Eleven spin-polarized electrons on Haldane's sphere at 2l = 30 with V₁ and V₃ repulsion

N = 11 spin-polarized electrons share the 31 orbitals of one Landau level on a sphere, a finite shell with l = 15. That is the value 2l = 3 N − 3 of Laughlin's ν = 1/3 state. With n_m the number of pairs of angular momentum 2l − m (m odd), and Haldane's pseudopotentials V_m as coefficients,
H = n₁ + 0.25 n₃.
Bound the ground-state energy E.

Bounds are rounded outwards (lower ones down, upper ones up), and the certificate's constant down. Gaps come from the printed numbers, and the shares of the excess are rounded to sum to 100%.

The 15 numbers n_m ≥ 0 sum to 55. Spread evenly over the pair states they give 8.60, the mean energy of all 8.5×10⁷ states. The occupations 1000001111000000000111110000001 of the L_z orbitals give E ≤ 4.80. An unrestricted determinant (0.2 s) gives E ≤ 3.98. Gaps to the best upper bound are given as shares of the 4.62 gained below that mean.

Minimizing ⟨H⟩ over mean n_m, under conditions that every state obeys, bounds E from below. The rank-k density multipole has the square G_k = 11 + 2 Σ R_k(m) n_m ≥ 0, where the 6j symbol in R_k(m) = 31(−1)^m{15 15 30−m; 15 15 k} makes it a polynomial in x = (30 − m)(31 − m)/480 − 1: R₁ = x, R₂ = (480 x² + x − 160)/319.
The G_k with k ≤ 2 leave the bound at the trivial 0.
With G₁, …, G₃ alone, the minimum 0.34 has n₃ ≈ 1.38, n₅ ≈ 28.42, n₁₇ ≈ 18.38 and n₁₉ ≈ 6.82, where R₃ ≈ −0.388, −0.426, 0.337, 0.139 and G₁ = G₂ = G₃ = 0. Dually, with rounded multipliers, every V_m ≥ 0.1241 + 0.4149 R₁ + 0.4759 R₂ + 0.2880 R₃, and Σ R_k n_m ≥ −5.5, so E ≥ 55·0.1241 − 5.5·1.1788 ≥ 0.34.
With G₁, …, G₄ alone, the minimum 1.15 has n₃ ≈ 4.61, n₅ ≈ 22.65, n₁₅ ≈ 22.18, n₁₇ ≈ 1.21 and n₂₉ ≈ 4.35, where R₄ ≈ −0.403, −0.042, −0.286, −0.422, 0.958 and G₁ = G₂ = G₃ = G₄ = 0. Dually, again with rounded multipliers, every V_m ≥ 0.1762 + 0.4781 R₁ + 0.5639 R₂ + 0.3861 R₃ + 0.1247 R₄, so E ≥ 55·0.1762 − 5.5·1.5528 ≥ 1.15.
With G₁, …, G₈ alone, the minimum 1.20 has n₃ ≈ 4.81, n₅ ≈ 22.20, n₁₃ ≈ 3.22, n₁₅ ≈ 18.58, n₂₁ ≈ 2.58, n₂₃ ≈ 0.163 and n₂₉ ≈ 3.44, where R₈ ≈ 0.267, −0.292, −0.289, −0.112, −0.054, −0.393, 0.850 and G₁ = G₂ = G₃ = G₄ = G₇ = G₈ = 0.
Each row gives the bound, and the multipole that its minimum violates most, both from unrounded n_m.
conditions | E ≥ | gap | worst multipole | time
G_k, k ≤ 2 | 0.00 | 86% | G₃ = −36 | <1 ms
G_k, k ≤ 3 | 0.34 | 79% | G₄ = −13 | <1 ms
G_k, k ≤ 4 | 1.15 | 61% | G₁₇ = −11 | <1 ms
G_k, k ≤ 5 | 1.15 | 61% | G₁₇ = −11 | 1 ms
G_k, k ≤ 6 | 1.15 | 61% | G₁₇ = −11 | 1 ms
G_k, k ≤ 8 | 1.20 | 60% | G₁₇ = −7.6 | 2 ms
G_k, k ≤ 10 | 1.20 | 60% | G₁₇ = −7.6 | 8 ms
G_k, k ≤ 12 | 1.20 | 60% | G₁₇ = −7.6 | 10 ms
G_k, k ≤ 16 | 1.23 | 60% | G₁₇ = −7.1 | 20 ms
G_k, k ≤ 20 | 1.31 | 58% | all ≥ 0 | 10 ms

A rounded certificate for the full linear program subtracts
0.206 G₁ + 0.214 G₂ + 0.133 G₃ + 0.04 G₄ + 0.001 G₈ + 0.013 G₁₄ + 0.032 G₁₅ + 0.047 G₁₆ + 0.031 G₁₇
from H, leaving the constant −7.8870 and pair energies ≥ 0.1669. So E ≥ 55·0.1669 − 7.8870 ≥ 1.29. The best trial state's excess of 2.69 over that sits, by unrounded values, in n₁ (20%), G₃ (18%), G₂ (16%), G₁₆ (10%), G₄ (8%) and G₁₅ (7%), with the other 21% in smaller terms. The unrounded certificate, which isn't printed, proves the stronger 1.31.

For cubic O, O†O + OO† has no three-body part, so it constrains the n_m too. Its positivity for O = a†a†a† (T1: 41 blocks up to 5×5, 80 ms) gives 1.33 (gap 57%). Adding O = a†a†a (T2: 45 blocks up to 15×15, 0.2 s) gives 2.42 (gap 34%). In all, 2.42 ≤ E ≤ 3.98, with the lower bound from the run with T2, whose own certificate isn't printed.

The mean n_m for m ≤ 19 at each optimum, and the structure factor from all the unrounded n_m (uncertified):
m | x | spread evenly | linear program | + T1, T2 | best trial
1 | 0.81 | 6.98 | 0 | 0 | 2.00
3 | 0.58 | 6.51 | 5.28 | 9.68 | 7.91
5 | 0.35 | 6.03 | 20.53 | 10.42 | 9.07
7 | 0.15 | 5.56 | 1.56 | 4.69 | 5.56
9 | −0.04 | 5.09 | 0 | 3.06 | 3.55
11 | −0.21 | 4.61 | 0 | 3.69 | 3.89
13 | −0.36 | 4.14 | 4.65 | 5.55 | 4.95
15 | −0.50 | 3.67 | 13.55 | 4.65 | 5.11
17 | −0.62 | 3.19 | 3.76 | 4.49 | 4.06
19 | −0.73 | 2.72 | 0.51 | 2.45 | 2.69
G_k/11 for k = 1, …, 12, linear program: 0, 0, 0, 0, 1.39, 3.50, 0.17, 0, 0.96, 1.03, 1.13, 2.09.
+ T1, T2: 0.00, 0.03, 0.12, 0.33, 1.18, 1.99, 1.18, 0.97, 0.91, 0.90, 0.81, 0.68.
Best trial: 0.06, 0.18, 0.33, 0.51, 1.04, 1.65, 0.87, 0.87, 0.89, 0.85, 0.79, 0.72.

Adding ⟨H⟩ ≤ 3.98 and extremizing each quantity proves that every ground state has ⟨n₁⟩ ≤ 3.74, 0.97 ≤ ⟨n₃⟩ ≤ 15.31, 3.62 ≤ ⟨G₆⟩ ≤ 33.00 and G₁ ≤ 6.33. As L(L + 1) = 240 G₁, its angular momentum is L ≤ 38, out of a possible 110.